A lower bound from overlapping impurity models for a C₁₄H₁₄ cation with one hexagon in the Hubbard model

The neutral parent is C₁₄H₁₄, with the SMILES C=CC=C1C(=C)C(C=C)=CC(=C)C1=C. Its 14 carbons, numbered in that order, have one π orbital each, and the 14 bonds are 1–2–3–4–5–6, 7–8–9, 10–11–12, 13–14, 4–13, 5–7, 7–10 and 11–13. The Hamiltonian is H = −t Σ hᵢⱼ + U Σ nᵢ↑nᵢ↓, where hᵢⱼ = Σσ (c†ᵢσ cⱼσ + h.c.) hops along a bond. Here t = 1 and U = 1, so energies are in units of t.

We bound E₀, the lowest energy of this finite lattice model with 13 π electrons, by writing H as small impurity models plus free electrons.

Bounds are rounded outwards (lower ones down, upper ones up). Gaps and their percentages come from the printed numbers.

The Hückel levels are ±2.397, ±1.719, ±1.642, ±1.227, ±0.913, ±0.385 and ±0.343, so 13 free electrons leave an open shell, with one in the orbital at −0.343. The best determinant found gives −13.922 and a matrix-product state of bond dimension 320 gives E₀ ≤ −14.191. The difference, 0.269, serves as the correlation energy.

Let P be the spin-summed density matrix of free electrons at a temperature τ. For τ = 0.2, the best of seven tried for single atoms, the chemical potential is −0.19 and the occupations, each rounded from its full value, are over 1.99 (×3), 1.99, 1.95, 1.45, 1.37, 0.13, 0.11, 0.01 and under 0.01 (×4). In P, atom i is tied to just one other orbital, its bath fᵢ ∝ Σ Pᵢⱼcⱼ over j ≠ i. Since n↑n↓ = 0.5(n − 1)² + 0.5(n − 1), we take from H, for each atom, the two-orbital piece 0.5(nᵢ − 1)² − vΣσ(c†ᵢσfᵢσ + h.c.) + a(nᵢ − 1) + b(Σσ f†ᵢσfᵢσ − 1), with fᵢ normalized. What remains has no interaction, and the lowest energies of all the parts add up to a lower bound, although the fᵢ overlap. A piece's lowest energy is taken over all electron numbers. Below, fᵢ is row i of 100P, rounded and without its smallest entries; v, a and b are tuned; and the slack is the piece's mean in the trial state less its bound.

atom | fᵢ ∝ | v | a | b | energy ≥ | slack
1 | 79c₂ − 23c₄ + 12c₆ + 12c₁₄ + 10c₃ − 4c₁₃ − 3c₅ + 3c₇ + 3c₁₀ | 0.19 | 0.29 | 0.12 | −0.2143 | 0.048
2 | 79c₁ + 56c₃ − 9c₁₃ − 8c₅ + 5c₁₀ − 4c₁₄ + 3c₄ − 3c₆ | 0.44 | 0.28 | 0.22 | −0.6660 | 0.022
3 | 62c₄ + 56c₂ − 21c₁₄ − 20c₆ + 10c₁ − 5c₇ − 4c₁₁ + 3c₅ + 3c₉ − 3c₁₀ + 3c₁₃ | 0.23 | 0.28 | 0.17 | −0.2777 | 0.052
4 | 62c₃ + 45c₁₃ + 44c₅ − 23c₁ − 14c₁₀ + 7c₁₄ + 6c₆ − 6c₁₂ − 4c₈ + 3c₂ | 0.28 | 0.3 | 0.22 | −0.3655 | 0.048
5 | 72c₆ + 44c₄ + 43c₇ − 12c₉ − 11c₁₁ − 8c₂ − 8c₁₄ − 3c₁ + 3c₃ + 3c₁₀ − 3c₁₂ | 0.5 | 0.32 | 0.26 | −0.7819 | 0.026
6 | 72c₅ − 20c₃ − 17c₁₀ + 14c₁₂ + 12c₁ − 12c₈ − 8c₁₃ + 6c₄ + 6c₇ − 6c₉ − 3c₂ − 3c₁₁ − 3c₁₄ | 0.16 | 0.31 | 0.1 | −0.1710 | 0.048
7 | 64c₁₀ + 47c₈ + 43c₅ − 18c₁₂ − 11c₁₃ + 6c₆ + 6c₉ − 5c₃ − 4c₁₄ + 3c₁ + 3c₁₁ | 0.29 | 0.3 | 0.24 | −0.3841 | 0.047
8 | 84c₉ + 47c₇ − 12c₆ − 8c₁₁ + 6c₁₄ − 4c₄ + 3c₁₀ − 3c₁₂ | 0.49 | 0.3 | 0.27 | −0.7617 | 0.017
9 | 84c₈ − 24c₁₀ − 12c₅ + 11c₁₂ − 6c₆ + 6c₇ + 6c₁₃ + 4c₁₄ + 3c₃ − 3c₁₁ | 0.23 | 0.27 | 0.17 | −0.2770 | 0.034
10 | 64c₇ + 52c₁₁ − 24c₉ − 17c₆ − 14c₄ + 10c₁₂ − 10c₁₄ + 5c₂ + 3c₁ − 3c₃ + 3c₅ + 3c₈ | 0.21 | 0.26 | 0.15 | −0.2429 | 0.052
11 | 71c₁₂ + 52c₁₀ + 40c₁₃ − 11c₅ − 8c₈ − 4c₃ − 3c₆ + 3c₇ − 3c₉ + 3c₁₄ | 0.47 | 0.31 | 0.26 | −0.7235 | 0.027
12 | 71c₁₁ − 25c₁₄ − 18c₇ + 14c₆ + 11c₉ + 10c₁₀ − 6c₄ − 3c₅ − 3c₈ + 3c₁₃ | 0.16 | 0.32 | 0.09 | −0.1725 | 0.053
13 | 74c₁₄ + 45c₄ + 40c₁₁ − 11c₇ − 9c₂ − 8c₆ + 6c₉ − 4c₁ + 3c₃ + 3c₁₂ | 0.46 | 0.3 | 0.26 | −0.7039 | 0.027
14 | 74c₁₃ − 25c₁₂ − 21c₃ + 12c₁ − 10c₁₀ − 8c₅ + 7c₄ + 6c₈ − 4c₂ − 4c₇ + 4c₉ − 3c₆ + 3c₁₁ | 0.2 | 0.29 | 0.14 | −0.2308 | 0.048

The 14 pieces add up to at least −5.9728. H's one-body matrix less theirs has eigenvalues e = −2.1901, −1.5570, −1.3977, −1.0284, −0.7469, −0.4585, −0.4545, −0.4505, −0.4483, −0.2294, 0.0786, 0.3521, 0.5747 and 1.1559, and the remainder is Σ e(n − 1) over those orbitals, plus (U/2)(13 − 14) = −0.5. With 13 electrons Σ e(n − 1) is at least −8.412, so E₀ ≥ −0.5 − 8.412 − 5.9728 = −14.8848. The 14 pieces' slacks add up to 0.549, which is 79% of the 0.6938 between this and the upper bound.

With P unrounded, τ sets how far the baths reach. A piece can also be a bond with its baths (orthogonalized to it and each other), any one-body terms and tuned shares of U. Each bound is found and verified in about 0.7 s for atoms and 3.3 s for bonds, and gaps are shares of the correlation energy.

τ | neighbours' share of Σ Pᵢⱼ², i ≠ j | E₀ ≥ from 14 atoms | gap | E₀ ≥ from 14 bonds | gap
0.1 | 88% | −14.873 | 254% | −14.422 | 86%
0.2 | 90% | −14.862 | 249% | −14.421 | 86%
0.3 | 93% | −14.887 | 259% | −14.440 | 93%
0.5 | 96% | −15.030 | 312% | −14.480 | 107%
0.7 | 98% | −15.138 | 352% | −14.517 | 121%
1 | 99% | −15.234 | 388% | −14.555 | 135%
2 | 99.9% | −15.336 | 426% | −14.599 | 152%

Without baths, the bounds and gaps are −16.908 (1010%) for atoms, −15.863 (622%) for bonds, −15.220 (383%) for triples and −14.759 (211%) for connected sets of four. At best, −14.421 ≤ E₀ ≤ −14.191. At other U, the best of those temperatures give:

U | best determinant | E₀ ≤ | τ | E₀ ≥ from atoms | gap | τ | E₀ ≥ from bonds | gap
0.5 | −15.410 | −15.478 | 0.1 | −15.750 | 400% | 0.1 | −15.565 | 128%
2 | −11.088 | −12.020 | 0.5 | −13.424 | 151% | 0.5 | −12.577 | 60%
4 | −7.320 | −9.035 | 1 | −11.368 | 136% | 1 | −9.974 | 55%
8 | −4.488 | −6.197 | 2 | −9.296 | 181% | 2 | −7.605 | 82%